Quantum free energy of scalar vibrations on the cubic net of linked octahedra with two types of bond at T = 1/4

The infinite cubic net of linked octahedra has sites A to F in each cell (r₁,r₂,r₃). With a bare letter meaning cell 0, the bonds of type 1 are the translates of A–B, A–C, A–D, A–E, B–C, B–D, B–F, C–E, C–F, D–E, D–F and E–F; those of type 2 are the translates of A–F(0,0,−1), B–E(0,−1,0) and C–D(−1,0,0). Each site has one displacement u, with mass 1. Bonds have energy ½κ(u − u′)², with κ = 3 on type 1 and 1 on type 2. With ħ and Boltzmann's constant 1, bound W, the excess of the quantum over the classical free energy per mode.

Bounds are rounded outwards (lower ones down, upper ones up), and the gaps between them come from the printed numbers.

W is the mean of g = T ln(sinh y/y), y = 2√x, over the eigenvalues x = ω² of D, the matrix of force constants. As a sum of T ln(1 + x/ν²) over Matsubara frequencies ν, g(x) has derivatives of alternating sign. The largest absolute row sum of D is 26, so x ≤ 26.

Summing the squares in a row of Dᵏ gives the diagonal of D²ᵏ.
D²: 13² + 4×3² + 1² = 206; D⁴: 206² + 4×60² + 36² + 26² + 8×3² = 58880; D⁶: 3424² + 1188² + 4×1149² + 580² + 8×99² + 2×36² + 16×9² + 4×3² = 18834656.

For k = 0, 1, …, the moments mₖ = ⟨xᵏ⟩ begin 1, 13, 206, 3424, 58880, 1041328, 18834656, 346622128. The means of (26 − x)xᵏ begin 13, 132, 1932, 30144, 489552, 8239872.

A Gauss, Radau or Lobatto rule replaces the spectrum by a few weighted nodes with the same moments up to order K, fixing none, one or both ends of x's range as nodes. The others are the roots of a polynomial that is orthogonal under the weight which vanishes at those ends. The rule integrates a Hermite interpolant of g, whose remainder has one sign, so rules with a node at 0 give lower bounds and the others upper bounds.
K = 1: Lobatto gives (1/2) g(0) + (1/2) g(26), so W ≥ 0.897.
   Gauss gives g(13), so W ≤ 1.136.
K = 2: Radau gives (37/206) g(0) + (169/206) g(206/13), so W ≥ 1.065.
   Radau gives (169/206) g(132/13) + (37/206) g(26) ≈ 0.785 + 0.323, so W ≤ 1.108.
K = 3: Lobatto gives (641/4186) g(0) + 0.79364 g(161/11) + (173/3250) g(26) ≈ 0 + 0.9769 + 0.0956, so W ≥ 1.072.
   Gauss, from the roots of 37x² − 746x + 2076, gives 0.2837 g(3.334) + 0.71632 g(16.828) ≈ 0.1179 + 0.9682, so W ≤ 1.087.
K = 4: Radau, from the roots of 173x² − 5008x + 33792, gives (721/5632) g(0) + 0.38565 g(10.710) + 0.48633 g(18.238) ≈ 0 + 0.38308 + 0.69340, so W ≥ 1.0764.
   Radau, from the roots of 641x² − 11404x + 20532, gives 0.2215 g(2.033) + 0.75103 g(15.758) + 0.02749 g(26) ≈ 0.0613 + 0.9715 + 0.0494, so W ≤ 1.0822.
K = 5: Lobatto, from the roots of 1711x² − 44324x + 258012, gives 0.1206 g(0) + 0.25739 g(8.8325) + 0.609997 g(17.0728) + 0.012009 g(26) ≈ 0 + 0.22318 + 0.83246 + 0.02156, so W ≥ 1.0772.
   Gauss, from the roots of 721x³ − 23790x² + 199676x − 163752, gives 0.1667 g(0.9176) + 0.499703 g(12.9173) + 0.33361 g(19.161) ≈ 0.02295 + 0.56498 + 0.49140, so W ≤ 1.0794.
K = 6: Radau, from the roots of 6823x³ − 229846x² + 2026084x − 2470680, gives 0.04772 g(0) + 0.1226617 g(1.446657) + 0.5039448 g(13.02976) + 0.32566890 g(19.210525) ≈ 0 + 0.0253433 + 0.5731665 + 0.4805195, so W ≥ 1.07902.
   Radau, from the roots of 16855x³ − 551777x² + 4590168x − 3688164, gives 0.16564 g(0.89771) + 0.4873387 g(12.80827) + 0.346263 g(19.0307) + 0.0007578 g(26) ≈ 0.022351 + 0.547816 + 0.507753 + 0.001361, so W ≤ 1.07929.

Gaps are relative to the last row's midpoint, W ≈ 1.08, and some odd K are skipped.
K | W ≥ | W ≤ | gap/W
6 | 1.07902 | 1.07929 | 0.025%
7 | 1.07912 | 1.07924 | 0.011%
8 | 1.079177 | 1.079225 | 0.0044%
10 | 1.0791866 | 1.0791955 | 0.00082%
12 | 1.07919163 | 1.07919222 | 5.5×10⁻⁵%
These rules and 16 exact moments took 0.2 s. The Wigner–Kirkwood series begins 13/6 − 206/45 + 54784/2835 − 94208/945 ≈ −82.78, with growing terms. Over a range of T, K = 8 gives:
T | W ≥ | W ≤
1 | 0.484505 | 0.484506
1/2 | 0.785582 | 0.785583
1/4 | 1.079177 | 1.079225
1/8 | 1.30663 | 1.30713
1/16 | 1.4624 | 1.4640

Doubling the mass of every F changes the moments to 1, 143/12, 4289/24, 137135/48, 4570049/96, …, and K = 12 then gives 1.0111372 ≤ W′ ≤ 1.0111398. The reduced isotopic partition-function ratio r per F has ln r = 6(W − W′)/T, so 1.633243 ≤ ln r ≤ 1.633321, where Bigeleisen and Mayer's first-order formula gives 4.33.